Bottom of the lowest band, from local energies, in a square lattice with plane group p4mm

A particle in the infinite continuum has H = −∇² + V, where

V = −5 C₁ − 1.5 C₂
C₁ = cos x cos y
C₂ = cos 3x + cos 3y

Lengths are in units of a/2π and energies of (2πħ/a)²/2m, for a square of side a. Reciprocal vectors G = (h, j) have integer entries, and |G|² = h² + j². Bound the least energy E₀, which is measured from V's mean.

Bounds are rounded outwards (lower ones down, upper ones up). Percentages come from the printed numbers.

Term by term, V ≥ v = −(5×1 + 1.5×2) = −8. To improve on E₀ ≥ −8, write H = (∇ + ∇S)†·(∇ + ∇S) + ε, with S real and periodic. Here ε = V + ∇²S − |∇S|² is the local energy of exp(−S). The first term is nonnegative and annihilates exp(−S), so min ε ≤ E₀ ≤ max ε (Barta).

Build S from C₁ and C₂. Each symmetrized wave C below has −∇²C = tC, so its coefficient in ∇Cᵢ·∇Cⱼ is that in CᵢCⱼ times (tᵢ + tⱼ − t)/2.

wave | t | size at most
C₁ | 2 | 1
C₂ | 9 | 2
C₃ = cos 2x + cos 2y | 4 | 2
C₄ = cos 2x cos y + cos x cos 2y | 5 | 2
C₅ = cos 2x cos 2y | 8 | 1
C₆ = cos 4x cos y + cos x cos 4y | 17 | 2
C₇ = cos 3x cos 3y | 18 | 1
C₈ = cos 6x + cos 6y | 36 | 2

C₁² = 1/4 + (1/4) C₃ + (1/4) C₅, so |∇C₁|² = 1/2 − (1/2) C₅
C₁C₂ = (1/2) C₄ + (1/2) C₆, so ∇C₁·∇C₂ = (3/2) C₄ − (3/2) C₆
C₂² = 1 + 2 C₇ + (1/2) C₈, so |∇C₂|² = 9 − (9/2) C₈

For S = s₁C₁ + s₂C₂, ε has mean −0.5 s₁² − 9 s₂², and its terms include C₁ times −5 − 2 s₁ and C₂ times −1.5 − 9 s₂.

The coefficients −2.5 and −1/6 would make ∇²S cancel V. Tuned for a term-by-term estimate, S = −0.17 C₂ gives
ε = −0.2601 − 5 C₁ + 0.03 C₂ + 0.13005 C₈.
The waves add up to at most 5.321 in size, so E₀ ≥ −5.59.

Tuned for the true minimum, S = −1.6 C₁ − 0.09 C₂ gives
ε = −1.3529 − 1.8 C₁ − 0.69 C₂ − 0.432 C₄ + 1.28 C₅ + 0.432 C₆ + 0.03645 C₈.
Subdivision proves −3.40 ≤ ε ≤ 2.0 everywhere.

Since min ε is concave in S, it can be maximized numerically, and then proved by subdivision. The listed waves join S in order of their terms' sizes in the last ε above. The shortfall is measured from the upper end of −2.92717 ≤ E₀ ≤ −2.92716, which Ritz's method and a Schur complement give in 487 fully symmetric functions (the ground state is positive, so it has that symmetry).

waves in S | rounded coefficients of C₁, C₂ | E₀ ≥ | relative shortfall | time
C₁ and C₂ | −1.6, −0.09 | −3.378 | 15% | 38 ms
+ C₄, C₅ | −1.4, −0.06 | −3.241 | 11% | 65 ms
+ C₃, C₆, C₇, C₈ | −2.0, −0.12 | −3.015 | 3.0% | 0.1 s
+ 8 more from the previous row's ε | −1.6, −0.10 | −2.9351 | 0.27% | 0.9 s

Add one wave to C₁ and C₂ and optimize again. C₃ with a rounded coefficient of −0.030 gives E₀ ≥ −3.356 (removing 4.9% of the shortfall), C₄ with −0.017 gives −3.345 (7.3%), C₅ with 0.053 gives −3.356 (4.9%) and C₆ with 0.027 gives −3.258 (27%). C₇ and C₈ each remove little or nothing.

Second-order perturbation theory gives −5²×(1/4)/2 − 1.5²×1/9 ≈ −3.375, which is provably too low, by about 15% of |E₀|.